Proving the ground-state spin of a dimer of edge-sharing t₂g ions with eight electrons as the crystal field varies

The cluster has six orbitals and eight electrons, with model parameters in eV:
- ion A: orbitals xz, yz and xy at ε = 0, with xy raised by 0.3; U = 3, J = 0.7
- ion B: orbitals xz, yz and xy at ε = −1, with xy raised by 0.3; U = 3, J = 0.7
Each atom has Σ εᵢnᵢ + U Σ nᵢ↑nᵢ↓, plus Kanamori's (U − 5J/2)nᵢnⱼ − 2J Sᵢ·Sⱼ + J(c†ᵢ↑c†ᵢ↓cⱼ↓cⱼ↑ + h.c.) for each pair of its orbitals. The hopping −t Σσ (c†ᵢσ cⱼσ + h.c.) has t = 0.8 for A(xy)–B(xy); t = −0.2 for A(xz)–B(yz) and A(yz)–B(xz).

Let H(λ) be this Hamiltonian with λ eV added to the levels of A(yz) and B(yz). E(S) is the finite model's lowest energy with eight electrons and total spin S. Which spin is lowest at each point of 0 ≤ λ ≤ 4?

Lower bounds are rounded down, intervals where the spin is proved are rounded inwards, and those that contain a crossing outwards. Percentages come from the printed intervals.

Values on a grid prove nothing in between, but each E is a minimum of functions linear in λ, and so is concave. It therefore lies above the chord through any two lower bounds, between their points, and below the straight line ⟨H(λ)⟩ of any one trial state, whose slope is that state's occupation of the raised orbitals. The lower bounds below come from verified Cholesky factorizations (the numbers of multiplets are 105 for S = 0, 105 for S = 1 and 15 for S = 2; 0.6 s in all), and the lines from the lowest state at each point, rounded upwards.

λ | E(0) ≥ | line above E(0) | E(1) ≥ | line above E(1) | E(2) ≥ | line above E(2)
0 | 13.8204 | 13.8205 + 2.9964λ | 13.6077 | 13.6078 + 2.994λ | 13.7913 | 13.7914 + 2.0937λ
0.26 | 14.3670 | 13.8429 + 2.016λ | 14.3281 | 13.6716 + 2.5257λ | 14.3272 | 13.7957 + 2.0444λ
0.3 | 14.4476 | 13.8433 + 2.0146λ | 14.4276 | 13.6928 + 2.4499λ | 14.4089 | 13.7967 + 2.0409λ
0.5 | 14.8500 | 13.8448 + 2.0107λ | 14.8880 | 13.7931 + 2.1901λ | 14.8157 | 13.8017 + 2.0282λ
1 | 15.8543 | 13.8474 + 2.007λ | 15.9330 | 13.8914 + 2.0418λ | 15.8255 | 13.8119 + 2.0138λ
2 | 17.8596 | 13.8517 + 2.004λ | 17.9033 | 14.2428 + 1.8304λ | 17.8340 | 13.8235 + 2.0054λ
2.15 | 18.1601 | 13.8523 + 2.0037λ | 18.1531 | 15.7088 + 1.137λ | 18.1348 | 13.8246 + 2.0048λ
2.5 | 18.7489 | 18.2625 + 0.1946λ | 18.5413 | 15.8211 + 1.0882λ | 18.8363 | 13.8269 + 2.0038λ
2.73 | 18.7890 | 18.361 + 0.1569λ | 18.7894 | 15.8663 + 1.0708λ | 19.2971 | 13.8282 + 2.0033λ
4 | 18.9205 | 18.643 + 0.0695λ | 20.1185 | 15.9941 + 1.0312λ | 21.8401 | 13.8332 + 2.0018λ

The lines above E(0) from λ = 2.73 and 4 meet at λ ≈ 3.226545, at a height of 18.8672. The nearest rival chord, under E(1), is at 19.3091 there and clears both ends too, so S = 0 on that whole interval. Between λ = 2.5 and 2.15, the chord under E(2) minus the line 15.8211 + 1.0882λ above E(1) goes from 0.2947 to −0.02593, which gives S = 1 from 2.5 down to 2.179. Between λ = 2.15 and 2.5, the chord under E(1) minus the line 13.8246 + 2.0048λ above E(2) goes from 0.01818 to −0.2953, which gives S = 2 from 2.15 up to 2.1702. Between λ = 4 and 2.73, the chord under E(1) minus the line 18.643 + 0.0695λ above E(0) goes from 1.1975 to −0.043335, which gives S = 0 from 4 down to 2.775. The points were chosen one at a time, each near the middle of a long stretch that was still open. Using every interval's chords and the lines from its two ends, they decide this much:

point added | proved | share of the range left open
0 and 4 | S = 1 on (0, 0.12); S = 0 on (3.24, 4) | 78%
2 | S = 1 on (0, 0.18); S = 2 on (1.52, 2.01); S = 0 on (2.85, 4) | 55%
1 | S = 1 on (0, 0.19); S = 2 on (0.66, 2.01); S = 0 on (2.85, 4) | 33%
2.5 | S = 1 on (0, 0.19) and (2.2, 2.71); S = 2 on (0.66, 2.09); S = 0 on (2.75, 4) | 16%
0.5 | S = 1 on (0, 0.19) and (2.2, 2.71); S = 2 on (0.37, 2.09); S = 0 on (2.75, 4) | 8.3%
0.3 | S = 1 on (0, 0.25) and (2.2, 2.71); S = 2 on (0.28, 2.09); S = 0 on (2.75, 4) | 4.5%
2.15 | S = 1 on (0, 0.251) and (2.172, 2.712); S = 2 on (0.274, 2.17); S = 0 on (2.743, 4) | 1.4%
2.73 | S = 1 on (0, 0.251) and (2.172, 2.729); S = 2 on (0.274, 2.17); S = 0 on (2.73, 4) | 0.65%
0.26 | S = 1 on (0, 0.2576) and (2.1714, 2.7293); S = 2 on (0.2589, 2.1702); S = 0 on (2.73, 4) | 0.080%

The triplet and the quintet cross somewhere in 0.2576 ≤ λ ≤ 0.2589. At λ = 0.26 their lines' slopes are 2.5257 and 2.0444, so raising λ favours the quintet. The quintet and the triplet cross somewhere in 2.1702 ≤ λ ≤ 2.1714. At λ = 2.15 their lines' slopes are 2.0048 and 1.137, so raising λ favours the triplet. The triplet and the singlet cross somewhere in 2.7293 ≤ λ ≤ 2.7300. At λ = 2.73 their lines' slopes are 1.0708 and 0.1569, so raising λ favours the singlet.